Weighted clusters for the transverse-field Ising ferromagnet on the anisotropic honeycomb lattice, J = (−0.2, −1), h = 1

Spins 1/2 with Pauli matrices X, Y, Z sit on the infinite anisotropic honeycomb lattice. Its 2D cell has two sites (A1, A2), and A2(−1,0) is A2 shifted by (−1,0) cells. Each cell's three bonds form two symmetry classes:
class 1, J₁ = −0.2: A1–A2, A1–A2(−1,0) (making chains)
class 2, J₂ = −1: A1–A2(0,−1) (making dimers)
H = Σ J ZᵢZⱼ − h Σ Xᵢ counts each bond once, with h = 1. Bound the ground-state energy per site, e.

Bounds are rounded outwards (lower ones down, upper ones up). Gaps and percentages come from the printed numbers.

Let z₁, z₂ be the means of ⟨ZZ⟩ over each class and x that of ⟨X⟩ over the sites. Then e = −0.2 z₁ − 0.5 z₂ − x. A site's X term anticommutes with its half of its bonds, of norm 0.7. Their squares add, so e ≥ −√(1² + 0.7²) ≥ −1.2207.

Any state bounds e from above. These repeat a unit along the given cell vectors, perhaps with commuting or disjoint gates on top, so that interval arithmetic can evaluate them on the infinite lattice.
optimized unit | repeated by | e ≤
two unentangled spins | (1,0) (0,1) | −1.0571
two spins with 3 commuting gates exp(−iθSᶻSᶻ), one a bond, in local axes | (1,0) (0,1) | −1.1251
one 12-site cluster | (2,−2) (1,2) | −1.1254
one 12-site cluster joined by three 4-site gates | (2,0) (1,−3) | −1.1301

For Anderson's cluster bound, spread one cell's total couplings, −0.4 for z₁, −1 for z₂ and −2 for x, over the matching terms in a cluster, to make an operator W. Averaged over its symmetry copies, ⟨W⟩ = 2e in the ground state, so e ≥ λ/2 for its lowest eigenvalue λ. The weights can be tuned, and other terms added with weights that cancel over equivalent places, since neither changes that average. These are six of 44 clusters tried with tuned weights, each the best trade-off of bound and simplicity in its size range, except V, picked as a weaker contrast:
I, a class-2 bond with three of its four neighbours: A1, A2(0,−1), A1(0,−1), A1(1,−1), A2(−1,0)
II, a class-1 bond with its four neighbours: A1, A2, A1(0,1), A2(0,−1), A1(1,0), A2(−1,0)
III, A1 with its three neighbours and four further sites: A1, A2(0,−1), A2, A2(−1,0), A1(0,−1), A1(1,−1), A1(0,1), A1(−1,1)
IV, a class-2 bond with its four neighbours and four further sites: A1, A2(0,−1), A2, A1(0,−1), A2(−1,0), A1(1,−1), A1(0,1), A1(−1,1), A2(0,−2), A2(1,−2)
V, a class-2 bond with its four neighbours and four further sites: A1, A2(0,−1), A2, A1(0,−1), A2(−1,0), A1(1,−1), A1(1,0), A1(−1,0), A2(1,−1), A2(−1,−1)
VI, a class-2 bond with its four neighbours and six further sites: A1, A2(0,−1), A2, A1(0,−1), A2(−1,0), A1(1,−1), A1(0,1), A1(−1,1), A2(0,−2), A2(1,−2), A2(−1,1), A1(1,−2)

The table has certified lower bounds on e, with the number of free weights in brackets. The gap is from a row's best bound to the best trial state's energy, relative to that energy's magnitude, 1.1301.
cluster | sites | bonds by class | equal weights | tuned weights | added pair terms | added three-site terms | gap | seconds
I | 5 | 3+1 | −1.2632 | −1.1464 (6) | −1.1454 (16) | −1.1454 (48) | 1.4% | 0.2
II | 6 | 3+2 | −1.1932 | −1.1417 (3) | −1.1402 (8) | −1.1401 (19) | 0.88% | 0.2
III | 8 | 4+3 | −1.1779 | −1.1376 (6) | −1.1352 (22) | −1.1352 (81) | 0.45% | 0.8
IV | 10 | 4+5 | −1.1500 | −1.1352 (3) | −1.1345 (11) | −1.1345 (32) | 0.39% | 1
V | 10 | 8+3 | −1.1971 | −1.1424 (4) | −1.1371 (14) | −1.1371 (58) | 0.62% | 4
VI | 12 | 8+5 | −1.1581 | −1.1348 (5) | −1.1338 (24) | not run | 0.33% | 5
On VI, tuned weights close 83% of the gap from −1.1581 and added pair terms 3.6%.

Number the sites of IV from 1 to 10. Each row's terms share its weight evenly.
for | terms | equal weight | mean in a ground state of that W | tuned weight
z₁ | 1–3, 1–5, 2–4, 2–6 | −0.4 | 0.325 | −0.4
z₂ | 1–2 | −0.2 | 0.515 | −0.76
z₂ | 3–7, 4–9, 5–8, 6–10 | −0.8 | 0.466 | −0.24
x | 1, 2 | −0.4 | 0.785 | −1.52
x | 3, 4, 5, 6 | −0.8 | 0.844 | −0.41
x | 7, 8, 9, 10 | −0.8 | 0.881 | −0.07
Equal weights let x be 0.785 on site 1 but 0.881 on the equivalent site 7. Tuning gives these two terms the weights −0.76 and −0.018, and both means become 0.860 in a mixture of the tuned W's lowest states. With these rounded weights, interval Cholesky factorization proves W ≥ −2.2704, so e ≥ −1.1352.

That optimum still tells apart operators that the lattice makes equivalent. Added terms equalize the set below, the best of up to four tried, using one of the eight further free weights.
added terms | mean beforehand | weight
Z₁Z₆, Z₂Z₃, Z₁Z₄, Z₂Z₅ | 0.160 | 0.06
Z₁Z₇, Z₂Z₁₀, Z₁Z₈, Z₂Z₉ | 0.134 | −0.06
The six earlier weights are now −0.4, −0.8, −0.2, −1.58, −0.32, −0.1. With this rounding, W ≥ −2.2696, so e ≥ −1.1348, a gain of 0.0004. The table's −1.1345 comes from a separate certificate, with all eleven free weights tuned to seven decimals.

The best lower bound is the table's entry for VI with added pair terms, whose certificate isn't printed. So −1.1338 ≤ e ≤ −1.1301, which is 0.0730 to 0.0767 below the unentangled state's −1.0571. Quantum Monte Carlo on 968 sites at temperature 1/10 gives an uncertified −1.1314 ± 0.0004.
uncertified mean | optimum of cluster VI | best trial state | difference × coefficient in e
z₁ | 0.1796 | 0.1203 | 0.0119
z₂ | 0.4690 | 0.4555 | 0.0068
x | 0.8633 | 0.8783 | −0.0150
The last column adds up to 0.0037, which is cluster VI's gap.

Retuning cluster IV, without added terms, at other values of h gives these bounds, beside its uncertified means:
h | e ≥ | z₁ | z₂ | x
0.25 | −0.7227 | 0.96 | 0.97 | 0.18
0.5 | −0.7950 | 0.81 | 0.86 | 0.41
0.75 | −0.9352 | 0.42 | 0.64 | 0.71
1.25 | −1.3578 | 0.12 | 0.38 | 0.91
1.5 | −1.5898 | 0.09 | 0.32 | 0.94
2 | −2.0674 | 0.06 | 0.24 | 0.97
Used as a trial state at another h, the original ground state has energy e + (−x)(h − 1), which can't be below that row's bound. Since e ≤ −1.1301, h = 1.25 gives x ≤ (−1.3578 + 1.1301)/(−0.25) ≤ 0.911 and h = 0.75 gives x ≥ (−0.9352 + 1.1301)/0.25 ≥ 0.779.